A moment bootstrap for the spinless t–V model on the dimerized zigzag ladder at n = 1/4

Spinless fermions move on an infinite one-dimensional lattice with sites A and B in each cell. Each cell's bonds, with the far end's cell offset in brackets, are of three types:
  α (strong): A–B, with t = 1, V = 4
  β (weak): B–A(1), with t = 0.3, V = 1.2
  γ (second neighbours): A–A(1), B–B(1), with t = −0.2, V = 0.8
Each site has four bonds.

  H = Σ_bonds [−t T_ij + V n_i n_j],

with T_ij = c†_i c_j + h.c. and n_i = c†_i c_i. There are n = 1/4 fermions per site, or 1/2 per cell, and e is the ground-state energy per site. Which families of operators raise the lower bound on e most?

Bounds on e are rounded outwards (lower ones down, upper ones up), and a tiny safety margin can shift even round values. Gaps and percentages come from the rounded bounds.

For any operators O_a, the matrix ⟨O_a† O_b⟩ is positive semidefinite. The expectation values (moments) of a ground state averaged over the symmetries of H obey this. So the least energy of all symmetric moments that do, and that have the given density, is a lower bound, which a sum of squares certifies. Sites are named by position, so B1 is site B of cell 1. The equation of motion
  [c(A1), H] = 0.2 [c(A0) + c(A2)] − 0.3 c(B0) − c(B1) + 0.8 [n(A0) + n(A2)] c(A1) + 1.2 n(B0) c(A1) + 4 n(B1) c(A1)
suggests which O to try.

Positive density matrices on single bonds, kept throughout, give e ≥ −0.425001. At that optimum the amplitudes g = ⟨c†_i c_j⟩ around a site have Σg² = 4 × 0.250² ≈ 0.250, above Pauli's limit ⟨n⟩(1 − ⟨n⟩) = 0.250 × 0.750 ≈ 0.188. Operators are taken from windows: those of radius 0 to 4, counted in bonds, around the site A0 hold 1, 5, 9, 13 and 17 sites. Taking as O every c_i and c†_i in the largest window gives −0.272611. With windows of radius 0, 1, 2, 3 and 4 this bound is −0.425001, −0.275362, −0.273457, −0.272811 and −0.272611.

Upper bounds come from trial states. Uncorrelated sites, filled at random, have energy 0.2125. A Hartree–Fock state in a doubled cell (densities that differ by up to 0.49 on equivalent sites) gives e ≤ −0.255002. A matrix-product state of bond dimension 16 gives e ≤ −0.255040. A gap is the distance from a lower bound to −0.255040, relative to the energy 0.2125 + 0.255040 = 0.467540 gained over the uncorrelated sites.

Each round now tries every remaining family and keeps the best. One-site operators fill the window of radius 4, and the others that of radius 3, which has 23 bonds. Here a pair i, j is a bond; a triple i, j, k is any three connected sites; l is two bonds from i; ñ_i = n_i − ½. Adjoints are included. The 6-site ρ is the density matrix of the sites A0 B0 A1 B1 A2 B2. A ground state also has ⟨[H, O]⟩ = 0, which is tried for number-conserving O of low degree whose equation needs no new moments. Each entry is the rise of the rounded lower bound, in percent of the distance 0.017571 from −0.272611 to the upper bound, and 0 stands for anything under 0.05.
family | new moments at first | round 1 | round 2
{n_i, c†_i c_j} | 167 | 76.2 | 3.4
c_i c_j | 53 | 9.9 | 0
ñ_i c_j | 267 | 88.8 | 3.1
ñ_i ñ_j | 48 | 0 | 0
c†_i c_j c_k | 1311 | 0 | 7.2
ñ_i ñ_j c_k | 1405 | 18.5 | 5.7
c_i c_j c_k | 227 | 0 | 0
c†_i c_l | 81 | 0 | 0.3
ñ_i c_l | 229 | 0 | 1.2
6-site ρ | 240 | 92.1 | kept
⟨[H, O]⟩ = 0 | 0 | no equations | 0.4
Once 6-site ρ is in, the gain from c†_i c_j c_k grows from 0% to 7.2%. Once 6-site ρ is in, the gain from ñ_i c_l grows from 0% to 1.2%. Most of what ñ_i c_j offered in round 1 is also supplied by 6-site ρ. Most of what {n_i, c†_i c_j} offered in round 1 is also supplied by 6-site ρ.

In the ladder each row adds to those above it. The last columns are some uncertified means at one optimum. Sums and limits use their unrounded values.
added | moments | largest matrix | seconds for this solve alone | lower bound | gap | T_ij on α | T_ij on β | n_i n_j on β | T_ij on γ | Σg² | Pauli's limit
bonds only | 7 | 2 | <0.1 | −0.425001 | 36% | 0.500 | 0.500 | 0.000 | −0.500 | 0.250 | 0.188
c_i | 28 | 17 | <0.1 | −0.272611 | 3.8% | 0.486 | −0.233 | 0.000 | −0.324 | 0.125 | 0.188
6-site ρ | 268 | 20 | 0.2 | −0.256434 | 0.30% | 0.493 | −0.027 | 0.004 | −0.086 | 0.065 | 0.188
c†_i c_j c_k | 1474 | 137 | 5 | −0.255170 | 0.028% | 0.495 | −0.008 | 0.002 | −0.059 | 0.063 | 0.188

From the bound −0.255170 after round 2, leaving out 6-site ρ costs 0.017441; c†_i c_j c_k costs 0.001264; c_i costs 0.000447.

Result: −0.255170 ≤ e ≤ −0.255040, a gap of 0.028%.